Handy–Bessis bounds for a symmetric top in the potential 50 cos θ + 2 cos³θ, with M = 1 and K = −1

A symmetric top, whose axis is at an angle θ to a field, has H = J² + V with V = 50 cos θ + 2 cos³θ. Energies are in units of the rotational constant B, and leave out the constant (A − B)K². The angular momentum is M = 1 about the field and K = −1 about the axis, and J is not truncated. Bound the lowest level of this sector, E₀.

Bounds, including derived ones, are rounded outwards (lower ones down, upper ones up). Widths and widening factors come from the printed numbers, and keep two significant digits.

Let z = cos θ, with a prime for d/dz. The lowest state has no node, so μₜ = ∫zᵗ Gψ dz, with G = (1 − z), are the moments of a positive measure. For a test function Gh, (H − E)Gh = GR with
  R = (z² − 1)h″ + (4z + 2)h′ + (2z³ + 50z + 2 − E)h.
At E = E₀, ∫GRψ dz = 0. Taking h = zᵗ gives
  2μₜ₊₃ + 50μₜ₊₁ + [(t + 1)(t + 2) − E]μₜ + 2tμₜ₋₁ − t(t − 1)μₜ₋₂ = 0
With μ₀ = 1, in terms of E, μ₁ and μ₂,
  μ₃ = −1 + 0.5E − 25μ₁
  μ₄ = −1 − 3μ₁ + 0.5Eμ₁ − 25μ₂
  μ₅ = 26 − 12.5E + 623μ₁ − 6μ₂ + 0.5Eμ₂
  μ₆ = 35 − 5.5E + 0.25E² + 328μ₁ − 25Eμ₁ + 622μ₂

Their Hankel matrix must be positive, also when weighted by 1 − z². For instance,
  μ₂μ₄ − μ₃² = −1 + E − 0.25E² − 50μ₁ + 25Eμ₁ − μ₂ − 625μ₁² − 3μ₁μ₂ + 0.5Eμ₁μ₂ − 25μ₂² ≥ 0
Where that fails, some h has R > 0, which the integral above forbids at E₀. At E = −43.5,
  h = −z³ + 6z² + 8z + 3.1
  h′ = −3z² + 12z + 8
  h″ = −6z + 12
  R = −2z⁶ + 12z⁵ − 34z⁴ + 242.7z³ + 727z² + 581z + 145.05
R is positive for −1 < z < 1, with minimum 0.20 at z ≈ −0.626. As h > 0 too, the local energy E + R/h exceeds E, and E₀ > −43.5 (Barta).
At E = −41.2,
  h = −z⁵ + 2z³ + 2.8z² + 1.36z + 0.294
  h′ = −5z⁴ + 6z² + 5.6z + 1.36
  h″ = −20z³ + 12z + 5.6
  R = −2z⁸ − 46z⁶ − 77.6z⁵ + 92.72z⁴ + 282.988z³ + 228.96z² + 78.092z + 9.8208
R is positive for −1 < z < 1, with minimum 0.0034 at z ≈ −0.806. Also h > 0, so E₀ > −41.2.
At E = −39.5,
  h = z³ + 1.3z² + 0.7z + 0.15
  h′ = 3z² + 2.6z + 0.7
  h″ = 6z + 2.6
  R = 2z⁶ + 2.6z⁵ + 51.4z⁴ + 124.8z³ + 107.95z² + 38.55z + 5.025
R is positive for −1 < z < 1, with minimum 0.030 at z ≈ −0.876. Here h changes sign at z ≈ −0.500. Kept only where h < 0, so that hR < 0, the test function is a trial state of energy below E, so E₀ < −39.5.
At E = −40.87,
  h = z⁵ + 2z⁴ + 2.1z³ + 1.05z² + 0.34z + 0.049
  h′ = 5z⁴ + 8z³ + 6.3z² + 2.1z + 0.34
  h″ = 20z³ + 24z² + 12.6z + 2.1
  R = 2z⁸ + 4z⁷ + 54.2z⁶ + 184.97z⁵ + 257.42z⁴ + 176.425z³ + 61.1135z² + 9.9858z + 0.68063
R is positive for −1 < z < 1, with minimum 0.0032 at z ≈ −0.680. Here h changes sign at z ≈ −0.286, so E₀ < −40.87.
The table has the best bounds found as more moments are used, each with an exactly checked h. Diagonalization guides the search for E. The interval's width is relative to the first excitation energy in this sector, E₁ − E₀ ≈ 19.7.

moments up to | matrix size | E₀ | width | seconds
z⁴ | 3 | [−49.1, −23.2] | 1.3 | 0.04
z⁶ | 4 | [−42.8, −39.9] | 0.15 | 0.04
z⁸ | 5 | [−41.12, −40.89] | 0.012 | 0.04
z¹⁰ | 6 | [−40.974, −40.9639] | 5.1×10⁻⁴ | 0.06
z¹² | 7 | [−40.96731, −40.96700] | 1.6×10⁻⁵ | 0.07
z¹⁴ | 8 | [−40.9671159, −40.9671087] | 3.7×10⁻⁷ | 0.08
z¹⁶ | 9 | [−40.9671115, −40.9671113] | 1.0×10⁻⁸ | 0.09

With moments up to z⁸: leaving out the matrix weighted by 1 − z² widens the interval to [−65.1, −40.89], by a factor of 110.

E₀ is concave in the coefficient of z³ in V, with slope ⟨z³⟩. The same method gives E₀ ≥ −40.510705 at 1.4 and E₀ ≥ −41.42487 at 2.6. The chords to E₀ ≤ −40.9671113 at 2 put ⟨z³⟩ in [−0.7630, −0.7606], and diagonalization gives −0.7618.

Let E* be the lowest level for M = 2. With test functions (1 − z)^(3/2) (1 + z)^(1/2) h,
  R = (z² − 1)h″ + (6z + 2)h′ + (2z³ + 50z + 6 − E)h
  2μₜ₊₃ + 50μₜ₊₁ + [(t + 2)(t + 3) − E]μₜ + 2tμₜ₋₁ − t(t − 1)μₜ₋₂ = 0
  μ₃ = −3 + 0.5E − 25μ₁
  μ₄ = −1 − 6μ₁ + 0.5Eμ₁ − 25μ₂
  μ₅ = 76 − 12.5E + 623μ₁ − 10μ₂ + 0.5Eμ₂
At E = −29.8,
  h = −z⁵ + z³ + 1.5z² + 0.53z + 0.13
  h′ = −5z⁴ + 3z² + 3z + 0.53
  h″ = −20z³ + 6z + 3
  R = −2z⁸ − 48z⁶ − 82.8z⁵ + 41.06z⁴ + 155.06z³ + 107.2z² + 28.654z + 2.714
R is positive for −1 < z < 1, with minimum 0.0024 at z ≈ −0.733. Also h > 0, so E* > −29.8.
At E = −29.2,
  h = z⁵ + z⁴ + z³ + 0.2z² + 0.14z + 0.007
  h′ = 5z⁴ + 4z³ + 3z² + 0.4z + 0.14
  h″ = 20z³ + 12z² + 6z + 0.4
  R = 2z⁸ + 2z⁷ + 52z⁶ + 135.6z⁵ + 131.48z⁴ + 57.214z³ + 10.84z² + 0.918z + 0.1264
R is positive for −1 < z < 1, with minimum 0.0042 at z ≈ −0.793. Here h changes sign at z ≈ −0.0530, so E* < −29.2.
Moments up to z¹⁶ put E* in [−29.3823105, −29.3823102], and E* − E₀ in [11.5848008, 11.5848013].